Frustrating spins 1/2 on a 12-site fragment of the body-centred cubic lattice

All 12 sites have spin s = 1/2. H = Σ J Sᵢ·Sⱼ over 18 bonds:
J = 1 on 1–4, 2–4, 4–5, 4–6, 4–7, 4–8, 5–9, 6–9, 9–11, 9–12
J = −1 on 3–5, 3–6, 5–10, 6–10
J = x on 1–3, 2–3, 7–10, 8–10
As x rises from 0, bound the first point x* at which the ground state's total spin changes.

Bounds are rounded outwards (lower ones down, upper ones up), and the intercepts and slopes of the states' lines are rounded up. Percentages come from the printed bounds.

Write H = A + xB. For x ≤ 0, Lieb–Mattis applies to the sublattices {1,2,3,5,6,7,8,10,11,12} and {4,9}, of spins 10×1/2 = 5 and 2×1/2 = 1, so S = 4. Let E be the lowest energy with S = 4, and F that of the other 6 sectors. Certified diagonalization (<0.1 s) gives, at x = 0:
S | multiplets | energy ≥ | slope ⟨B⟩ ≤
0 | 132 | −3.238 | −1.210
1 | 297 | −3.671 | −1.096
2 | 275 | −3.910 | −0.449
3 | 154 | −4.160 | 0.404
4 | 54 | −4.391 | 0.964
5 | 11 | −2.005 | 0.973
6 | 1 | 1.499 | 1.001

Split B into solvable pieces, with S(…) summing spins:
  S₃·S(1,2) ≥ −(1/2)×(1 + 1) = −1; likewise S₁₀·S(7,8)
So B ≥ −2×1 = −2. By Weyl, F ≥ −4.16 − 2x while E's state at x = 0 gives E ≤ −4.39 + 0.964x, so x* ≥ 0.23/2.964 ≥ 0.0775.

E and F are concave, so they lie above their chords and below their states' lines ⟨A⟩ + x⟨B⟩. The spin holds while one of E's lines is under F's chords, and has changed once one of F's lines is under E's chords. A coarse scan first finds the spin changed at x = 0.5, so start there.
x = 0.5: E ≥ −3.913 with line −4.384 + 0.944x, and F ≥ −4.44 (S = 2) with line −3.696 − 1.485x.
  −4.39 + 0.964x minus F's chord is −0.23 at 0 and 0.532 at 0.5, so x* ≥ 0.5×0.23/0.762 ≥ 0.15.
  −3.696 − 1.485x minus E's chord is 0.695 at 0 and −0.5255 at 0.5, so x* ≤ 0.5×0.695/1.2205 ≤ 0.29.
x = 0.2: E ≥ −4.199 with line −4.389 + 0.957x, and F ≥ −4.152 (S = 3) with line −4.11 − 0.207x.
  [0, 0.2] is safe: at worst, at 0.2, −4.197 < −4.152.
  −4.389 + 0.957x minus F's chord is −0.0456 at 0.2 and 0.5295 at 0.5, so x* ≥ 0.2 + 0.3×0.0456/0.5751 ≥ 0.223.
  −4.11 − 0.207x minus E's chord is 0.0476 at 0.2 and −0.3005 at 0.5, so x* ≤ 0.2 + 0.3×0.0476/0.3481 ≤ 0.242.
x = 0.25: E ≥ −4.1503 with line −4.3889 + 0.9548x, and F ≥ −4.1639 (S = 3) with line −4.0978 − 0.2639x.
  −4.3889 + 0.9548x minus F's chord is −0.04594 at 0.2 and 0.0137 at 0.25, so x* ≥ 0.2 + 0.05×0.04594/0.05964 ≥ 0.2385.
  −4.0978 − 0.2639x minus E's chord is 0.04842 at 0.2 and −0.013475 at 0.25, so x* ≤ 0.2 + 0.05×0.04842/0.061895 ≤ 0.2392.

So 0.2385 ≤ x* ≤ 0.2392. The width is 0.29% of the lower end, and Weyl's bound reached 32% of that end. To first order in x, S = 2 would cross at (−3.91 + 4.391)/(0.964 + 0.449) ≈ 0.340. Classical spins start to cant near 0.250. Further diagonalization finds a ground state with S = 3 at x = 0.24; S = 2 at x = 0.5; S = 1 at x = 1, 1.5, 2, 3, 5 and 10.